Raising a lower bound with dressed operators: 6 electrons in 5 orbitals of the molecule COC(O)=[SiH2] with its C3–Si bond stretched to 2.50 Å

The molecule C₂H₆O₂Si (SMILES COC(O)=[SiH2], with its heavy atoms numbered from the left), with its C3–Si bond stretched from 1.76 to 2.50 Å. Bond lengths in Å: O2–C3 1.38. We keep 6 electrons in 5 localized RHF/6-31G orbitals, and freeze the other 42. Filled in the mean field: 1 = σ(O2–C3), 2 = p(O2), 3 = π(C3–Si). Empty: 4 = π*(C3–Si), 5 = σ*(O2–C3).

Let a_p and b_p remove an up and a down electron from orbital p, and E_pq = a_p†a_q + b_p†b_q. Then H = Σ h_pq E_pq + ½ Σ (pq|rs) (E_pq E_rs − δ_qr E_ps) is defined by these rounded integrals, with h_pq = h_qp and (pq|rs) = (qp|rs) = (rs|pq). Any others are set to zero. That can drop small repulsion integrals, apart from their mean field, which we add to h. With that and the rounding, this H is only a model of the active space. Energies are in millihartree.
h11 = −3497, h22 = −2905, h33 = −1312, h44 = −1825, h55 = −2237, h12 = 3, h13 = −7, h14 = 8, h15 = −345, h23 = −16, h24 = 41, h25 = 9, h34 = −323, h35 = −17, h45 = 16
(11|11) = 808, (11|22) = 630, (11|33) = 216, (11|44) = 428, (11|55) = 700, (22|22) = 755, (22|33) = 181, (22|44) = 316, (22|55) = 555, (33|33) = 300, (33|44) = 265, (33|55) = 227, (44|44) = 466, (44|55) = 458, (55|55) = 673
(12|12) = 54, (13|13) = 3, (14|14) = 18, (15|15) = 182, (24|24) = 5, (25|25) = 25, (34|34) = 75, (35|35) = 5, (45|45) = 29
(11|15) = 87, (11|23) = 4, (11|24) = −10, (11|25) = −4, (11|34) = 109, (11|35) = 5, (11|45) = −14, (22|12) = −3, (22|14) = −4, (22|15) = 168, (22|24) = −25, (22|25) = −3, (22|34) = 68, (22|35) = 3, (22|45) = −12, (33|12) = −5, (33|15) = −27, (33|24) = 4, (33|34) = −23, (44|14) = 4, (44|15) = −75, (44|23) = 6, (44|24) = 8, (44|34) = 105, (44|35) = 3, (44|45) = −5, (55|15) = 29, (55|23) = 5, (55|24) = −6, (55|25) = −3, (55|34) = 119, (55|35) = 6, (55|45) = −11
(12|15) = −3, (12|25) = 29, (12|34) = 3, (12|45) = −5, (13|14) = 7, (13|35) = −4, (13|45) = −9, (14|15) = −5, (14|25) = −3, (14|35) = −8, (14|45) = −19, (15|23) = −4, (15|24) = −15, (15|34) = −28, (15|45) = −5, (23|34) = 3, (24|34) = 3, (35|45) = 11

E₀ is the lowest energy of this finite-basis H for 6 electrons with total spin 0. ⟨H⟩ is linear in the moments γ_pq = ⟨E_pq⟩ and Γ(pq|rs) = ⟨E_pq E_rs⟩ − δ_qr γ_ps, the spin-free one- and two-electron reduced density matrices (RDMs). As H is real, we can take the state to be real, with γ_pq = γ_qp and Γ(pq|rs) = Γ(rs|pq) = Γ(qp|sr). Minimizing ⟨H⟩ over all values of the moments that meet a chosen set of necessary conditions is a semidefinite program, and gives a lower bound (the variational 2-RDM method, or bootstrap).

Our operators are the excitations E_pq, the triplet excitations M_pq = √6 b_p†a_q, the singlet pairs S_pq = b_q a_p + b_p a_q, the triplet pairs T_pq = √6 a_q a_p, the hole pairs S† and T†, and c_p = √2 a_p and c†. The square roots only clear fractions. Averaging a state over all directions of its spin leaves γ and Γ unchanged, so we always do so, for trial states too. Then γ and Γ determine the averages of our operators' products. Normal ordering gives
⟨M_pq†M_rs⟩ = 3δ_pr γ_qs − Γ(qp|rs) − 2Γ(qs|rp)
⟨S_pq†S_rs⟩ = Γ(pr|qs) + Γ(ps|qr)

The N-representability conditions that we impose are:
- Sum rules, two for the number of electrons and one for the total spin: Σ γ_pp = 6, Σ_r Γ(pq|rr) = 5γ_pq and Σ_r Γ(pr|rq) = −γ_pq.
- Box bounds: 0 ≤ γ_pp ≤ 2, 0 ≤ Γ(pp|qq) ≤ 4, and any other γ is within ±1 and Γ within ±2.
- ⟨A†A⟩ ≥ 0 for each single operator A above.
- The square O†O has ⟨O†O⟩ ≥ 0 for every real combination O of the operators in a chosen basis, so that their moment matrix ⟨A†B⟩ is positive semidefinite. It has a block for each type of operator, and the constant 1 counts as type E. Complete blocks give the P (S, T), Q (S†, T†) and G (E, M) conditions.

This H is small enough to diagonalize, so we do that first. To make a trial state, we take the main kets of the exact lowest state, and optimize and round their amplitudes. This trial state, which we don't normalize, gives an upper bound. In its kets, pq creates the singlet pair a_p†b_q† + a_q†b_p†, and pp creates a_p†b_p†.
ψ = 500|11 22 33⟩ − 107|11 22 44⟩ + 64|11 22 34⟩ − 41|22 33 55⟩ + 9|22 44 55⟩ − 7|11 33 55⟩ + 6|11 22 35⟩ − 6|13 22 45⟩ − 5|11 22 45⟩ + 5|15 22 34⟩ − 5|22 34 55⟩ − 4|15 22 44⟩ − 4|22 33 44⟩ + 3|15 24 33⟩
Its energy is U ≈ −9604.311, and its correlation energy, counted from its first ket, is 33. The orbitals hold 1.98, 2.00, 1.88, 0.12 and 0.02 electrons. By the gap we mean U minus the lower bound, and by a gain or loss a rise or fall of the lower bound. We also solve with complete blocks beforehand, and use that bound and E₀ to judge our progress and decide when to stop.

We start with these operators in the basis:
Complete blocks: E, S†, T, T†
The bound is then −9608.12.

The solver's cost grows with the size of the moment matrix, so here we add dressed operators: fixed combinations of up to 8 terms, each of which takes only one row. To find candidates, we take the matrix that each block would have if it were complete, as 1 − θ times its value at the minimizer plus θ times its value in ψ. We search it for small submatrices with a negative eigenvalue, and round the lowest eigenvectors of the most promising. There are three ways to use each: imposing only its own square, adding it to the basis as one operator, so that it can mix with the others in its block, and adding each of its terms separately. Each way includes the one before. At each step we try each candidate as one operator, and keep the one that gains most. Afterwards we compare the three ways for the winner and a random sample of the others. Choices are made before rounding, and ties or very near ties are broken arbitrarily. Gains, losses and computed bounds follow from the rounded gaps, so a very small gain or loss shows as zero. Moments, matrix entries, weights and other diagnostics are each rounded from unrounded values, so they can disagree in the last digits, or show as zero when small. Numbers are computed in floating point unless they are called proved. Proved bounds are rounded outwards, and the windows between them come from the printed numbers, as do percentages. By the minimizer we mean the optimal moments, taken near their analytic centre if they aren't unique.

The dual solution is a certificate: it writes ⟨H⟩ as the bound plus nonnegative terms, such as weighted squares. A term's slack is its value in ψ, so the slacks add up to the gap and show where the bound, or ψ, falls short. In a tight certificate, an operator's square can therefore have a large weight only if the operator nearly annihilates ψ. A certificate's split into squares isn't unique, so squares that we quote in different places can come from different splits. If a square averages to −v at the minimizer, forcing it up to zero should raise the bound by about kv²/2, where k is its stiffness. A new operator often gains more than that, since it allows other squares too. One extra solve gives the stiffness of every square: 1/k = gᵀ(∇²Φ)⁻¹g, where g is the gradient of that average with respect to the independent moments, and Φ = −μ Σ log det is the interior-point solver's barrier, summed over the blocks and scalar inequalities, at the central path's point with μ = gap/200.

Step 1. The gap is 3.81. We try 6 candidates, and show 5.
Terms with most slack, taking at most one from each block: the square of E21 − 0.73 E45 − 0.6 E35 + 0.55 E14 + … with weight 58 has 1.0; the square of S14† + 0.59 S25† − 0.21 S13† − 0.16 S12† + … with weight 77 has 0.9; the square of M11 with weight 91 has 0.43.
The minimizer has Γ(14|35) = 0.06 (0.01 in ψ; coefficient −16 in ⟨H⟩, counting every term with this moment). For A = M15, B = M34, C = M43 and D = M51,
⟨A†A⟩ = 3γ55 − 2Γ(11|55) − Γ(15|51) = 0.041
⟨A†B⟩ = −2Γ(13|45) − Γ(15|43) = −0.015, ⟨B†B⟩ = 3γ44 − 2Γ(33|44) − Γ(34|43) = 0.275
⟨A†C⟩ = −2Γ(14|35) − Γ(15|34) = −0.19, ⟨B†C⟩ = −3Γ(34|34) = 1.24, ⟨C†C⟩ = 3γ33 − 2Γ(33|44) − Γ(34|43) = 5.50
⟨A†D⟩ = −3Γ(15|15) = 0.54, ⟨B†D⟩ = −2Γ(14|35) − Γ(15|34) = −0.19, ⟨C†D⟩ = −2Γ(13|45) − Γ(15|43) = −0.01, ⟨D†D⟩ = 3γ11 − 2Γ(11|55) − Γ(15|51) = 5.94
So O = A − 0.9B + 0.2C − 0.1D has ⟨O†O⟩ = −0.094, against 0.0018 in ψ.
θ | O | ⟨O†O⟩ | in ψ | k | kv²/2 | gain from its square | as one operator | as separate terms
0 | M15 − 0.9 M34 + 0.2 M43 − 0.1 M51 | −0.094 | 0.0018 | 100 | 0.44 | 0.47 | 0.47 | 1.29
0 | M15 − 0.1 M51 + 0.03 M43 | −0.014 | 0.0038 | 12000 | 1.2 | 0.92 | 0.92 | 1.16
0 | S55 + 0.9 S44 + 0.2 S33 + 0.1 S11 | −0.15 | 0.002 | 59 | 0.66 | 0.76 | 0.76 | 1.00
0 | S44 + 0.9 S55 + 0.2 S33 | −0.11 | 0.028 | 60 | 0.36 | 0.44 | 0.44 | 0.48
0 | S55 + 0.1 S11 | −0.011 | 0.0020 | 5600 | 0.34 | 0.44 | 0.44 | 0.46
We keep M15 − 0.1 M51 + 0.03 M43. To see why M15 and M51 go together, note that M15|22 33 55⟩ = −M51|11 22 33⟩. These kets have amplitudes −41 and 500 in ψ, so they cancel in M15 − 0.082 M51. Its square averages to 0.00081 in ψ, against 0.041 for M15 alone.

Step 2. The gap is 2.889. We try 8 candidates, and show 5.
The minimizer has Γ(33|34) = 0.247 (0.237 in ψ; coefficient −46 in ⟨H⟩) and γ33 = 1.874 (1.883 in ψ). For A = M33 and B = M34,
⟨A†A⟩ = 3γ33 − 3Γ(33|33) = 0.096
⟨A†B⟩ = 3γ34 − 3Γ(33|34) = −0.171, ⟨B†B⟩ = 3γ44 − 2Γ(33|44) − Γ(34|43) = 0.268
So O = A + 0.6B has ⟨O†O⟩ = −0.013, against 0.0031 in ψ.
θ | O | ⟨O†O⟩ | in ψ | k | kv²/2 | gain from its square | as one operator | as separate terms
0 | M34 − 0.9 M15 + 0.3 M33 − 0.2 M43 + 0.1 M51 | −0.064 | 0.0033 | 56 | 0.11 | 0.116 | 0.130 | 0.401
0.7 | M34 − 0.9 M15 + 0.4 M33 − 0.2 M43 + 0.09 M51 | −0.066 | 0.0048 | 56 | 0.12 | 0.120 | 0.132 | 0.401
0.7 | M15 − M34 + 0.23 M43 − 0.1 M51 | −0.064 | 0.0020 | 47 | 0.10 | 0.098 | 0.100 | 0.373
0 | M33 + 0.6 M34 | −0.013 | 0.0031 | 630 | 0.053 | 0.055 | 0.115 | 0.209
0 | S44 + S55 + 0.2 S33 + 0.1 S11 | −0.17 | 0.003 | 38 | 0.55 | 0.660 | 0.660 | 0.682
We keep S44 + S55 + 0.2 S33 + 0.1 S11. Note that S55|22 33 55⟩ = S11|11 22 33⟩. These kets have amplitudes −41 and 500 in ψ, so they cancel in S55 + 0.082 S11. Its square averages to 0.00074 in ψ, against 0.027 for S55 alone.

Step 3. The gap is 2.229. We try 8 candidates, and show 5.
Terms with most slack: the square of E21 − 0.86 E45 − 0.61 E13 + 0.59 E14 + … with weight 33 has 0.41; the square of M15 − 0.1 M51 + 0.03 M43 with weight 95 has 0.36.
The minimizer has Γ(35|45) = −0.020 (0.000 in ψ; coefficient 22 in ⟨H⟩). For A = S34, B = S55, C = S11 and D = S33,
⟨A†A⟩ = Γ(33|44) + Γ(34|43) = 0.066
⟨A†B⟩ = 2Γ(35|45) = −0.040, ⟨B†B⟩ = 2Γ(55|55) = 0.023
⟨A†C⟩ = 2Γ(13|14) = 0.01, ⟨B†C⟩ = 2Γ(15|15) = −0.31, ⟨C†C⟩ = 2Γ(11|11) = 3.97
⟨A†D⟩ = 2Γ(33|34) = 0.48, ⟨B†D⟩ = 2Γ(35|35) = −0.02, ⟨C†D⟩ = 2Γ(13|13) = 0.02, ⟨D†D⟩ = 2Γ(33|33) = 3.68
So O = A + B + 0.1C − 0.1D has ⟨O†O⟩ = −0.067, against 0.0072 in ψ.
θ | O | ⟨O†O⟩ | in ψ | k | kv²/2 | gain from its square | as one operator | as separate terms
0.7 | M15 − 0.9 M34 + 0.2 M43 − 0.1 M51 | −0.074 | 0.0018 | 63 | 0.17 | 0.143 | 0.181 | 0.410
0.7 | M15 − 0.9 M34 + 0.4 M44 + 0.16 M43 − 0.1 M51 | −0.090 | 0.0017 | 64 | 0.26 | 0.199 | 0.226 | 0.499
0 | M44 + 0.6 M15 − 0.6 M34 | −0.031 | 0.022 | 220 | 0.11 | 0.095 | 0.368 | 0.498
0 | S34 + S55 + 0.1 S11 − 0.1 S33 | −0.067 | 0.0072 | 70 | 0.16 | 0.116 | 0.145 | 0.165
0.7 | S55 + 0.9 S34 + 0.1 S11 − 0.1 S33 | −0.063 | 0.0048 | 86 | 0.17 | 0.123 | 0.142 | 0.165
We keep M44 + 0.6 M15 − 0.6 M34. Since M15 puts an electron into the nearly full σ(O2–C3), it nearly annihilates ψ, and its square averages to only 0.041 there.

Step 4. The gap is 1.861. We try 10 candidates, and show 5.
The minimizer has Γ(13|45) = 0.029 (0.018 in ψ; coefficient −18 in ⟨H⟩) and γ55 = 0.0150 (0.0157 in ψ). For A = M15, B = M34 and C = M51,
⟨A†A⟩ = 3γ55 − 2Γ(11|55) − Γ(15|51) = 0.0384
⟨A†B⟩ = −2Γ(13|45) − Γ(15|43) = −0.041, ⟨B†B⟩ = 3γ44 − 2Γ(33|44) − Γ(34|43) = 0.28
⟨A†C⟩ = −3Γ(15|15) = 0.481, ⟨B†C⟩ = −2Γ(14|35) − Γ(15|34) = −0.11, ⟨C†C⟩ = 3γ11 − 2Γ(11|55) − Γ(15|51) = 5.95
So O = A + 0.1B − 0.08C has ⟨O†O⟩ = −0.0041, against 0.00056 in ψ.
θ | O | ⟨O†O⟩ | in ψ | k | kv²/2 | gain from its square | as one operator | as separate terms
0.7 | M15 + 0.5 M34 − 0.3 M24 + 0.2 M33 − 0.1 M14 − 0.08 M51 − 0.06 M43 | −0.012 | 0.0008 | 450 | 0.032 | 0.033 | 0.042 | 0.251
0.7 | M15 − 0.5 M44 + 0.4 M34 − 0.08 M51 | −0.011 | 0.0015 | 1700 | 0.10 | 0.093 | 0.095 | 0.131
0 | M15 − 0.8 M44 + 0.5 M34 − 0.07 M51 | −0.015 | 0.0031 | 730 | 0.082 | 0.067 | 0.116 | 0.131
0 | M15 + 0.1 M34 − 0.08 M51 | −0.0041 | 0.00056 | 5200 | 0.044 | 0.037 | 0.051 | 0.131
0 | S34 + 0.6 S55 − 0.14 S33 | −0.013 | 0.012 | 270 | 0.023 | 0.023 | 0.075 | 0.085
We keep M15 − 0.8 M44 + 0.5 M34 − 0.07 M51.

Step 5. The gap is 1.745. We try 11 candidates, and show 5.
Slack in each block or other part of the certificate, leaving out any that rounds to zero: E 0.96, M 0.11, S 0.03, S† 0.35, T† 0.30.
The minimizer has Γ(14|35) = 0.05 (0.01 in ψ; coefficient −16 in ⟨H⟩) and Γ(45|54) = −0.004 (0.000 in ψ; coefficient 29 in ⟨H⟩). For A = S45, B = S44 and C = S13,
⟨A†A⟩ = Γ(44|55) + Γ(45|54) = 0.0035
⟨A†B⟩ = 2Γ(44|45) = 0.015, ⟨B†B⟩ = 2Γ(44|44) = 0.19
⟨A†C⟩ = Γ(14|35) + Γ(15|34) = 0.106, ⟨B†C⟩ = 2Γ(14|34) = 0.01, ⟨C†C⟩ = Γ(11|33) + Γ(13|31) = 1.86
So O = A − 0.1B − 0.06C has ⟨O†O⟩ = −0.0035, against 0.0029 in ψ.
θ | O | ⟨O†O⟩ | in ψ | k | kv²/2 | gain from its square | as one operator | as separate terms
0 | M34 − 0.8 M35 − 0.6 M15 − 0.23 M43 + 0.1 M51 + 0.1 M54 − 0.02 M41 | −0.023 | 0.019 | 49 | 0.013 | 0.013 | 0.019 | 0.046
0.7 | M34 − 0.9 M15 − 0.5 M35 − 0.23 M43 + 0.1 M51 | −0.023 | 0.0049 | 65 | 0.017 | 0.018 | 0.018 | 0.030
0 | S55 + 0.9 S34 + 0.6 S44 − 0.5 S45 + 0.1 S11 | −0.043 | 0.0034 | 93 | 0.086 | 0.091 | 0.110 | 0.120
0.7 | S55 + 0.9 S34 + 0.5 S44 + 0.1 S11 | −0.032 | 0.0030 | 120 | 0.061 | 0.063 | 0.078 | 0.089
0 | S45 − 0.1 S44 − 0.06 S13 | −0.0035 | 0.0029 | 1800 | 0.011 | 0.016 | 0.040 | 0.060
We keep S55 + 0.9 S34 + 0.6 S44 − 0.5 S45 + 0.1 S11. Since S45 takes an electron from the nearly empty σ*(O2–C3), it nearly annihilates ψ, and its square averages to only 0.0035 there.

With 5 dressed operators, the bound is −9605.946 and the gap is 1.635. We stop here, because the gap meets our target of 1.688. We did try 12 more candidates, which would have gained up to 0.020, but we leave them out. The operators' squares alone would leave a gap of 2.039, and their separate terms (11 operators) would leave 1.608.
For comparison, a greedy search with up to 5 plain operators picks these, with the gap after each: M15, M43 and M51 → 2.648; M34 → 2.516; M24 → 2.406.

Completing every block, which gives all of P, Q and G, would leave a gap of 1.282. Adding the T1 and T2 conditions as well, ⟨O†O + OO†⟩ ≥ 0 for every cubic O, would leave 0.146.

The sum-of-squares certificate for the conditions that we chose, rounded to rational numbers and verified in exact arithmetic, proves E₀ ≥ −9605.947. These are some of its main squares:
weight | operator | slack
570 | E15 − 0.25 E44 − 0.18 E33 + 0.56 + … | 0.08
86 | S33† − 0.67 S34† + 0.13 S44† + 0.08 S24† + … | 0.03
71 | S11† + 0.46 S15† − 0.1 S24† + 0.09 S55† + … | 0.07
57 | E24 + 0.5 E34 − 0.15 E11 + 0.21 + … | 0.05
34 | E55 + 0.95 E11 + 0.79 E34 − 1.27 + … | 0.08
30 | E14 − 0.6 E35 − 0.57 E45 + 0.23 E34 + … | 0.20
The sum E33 + E44 counts the electrons in π(C3–Si) and π*(C3–Si) together, and that number fluctuates much less than its parts: its variance is 0.0008 in ψ, against 0.19 for E44 alone.

With the trial state, we have proved −9605.947 ≤ E₀ ≤ −9604.311, a window of 1.636, or 5.0% of ψ's correlation energy. Our earlier diagonalization gave E₀ ≈ −9604.450, so the lower bound is off by 1.497 and the upper by 0.139.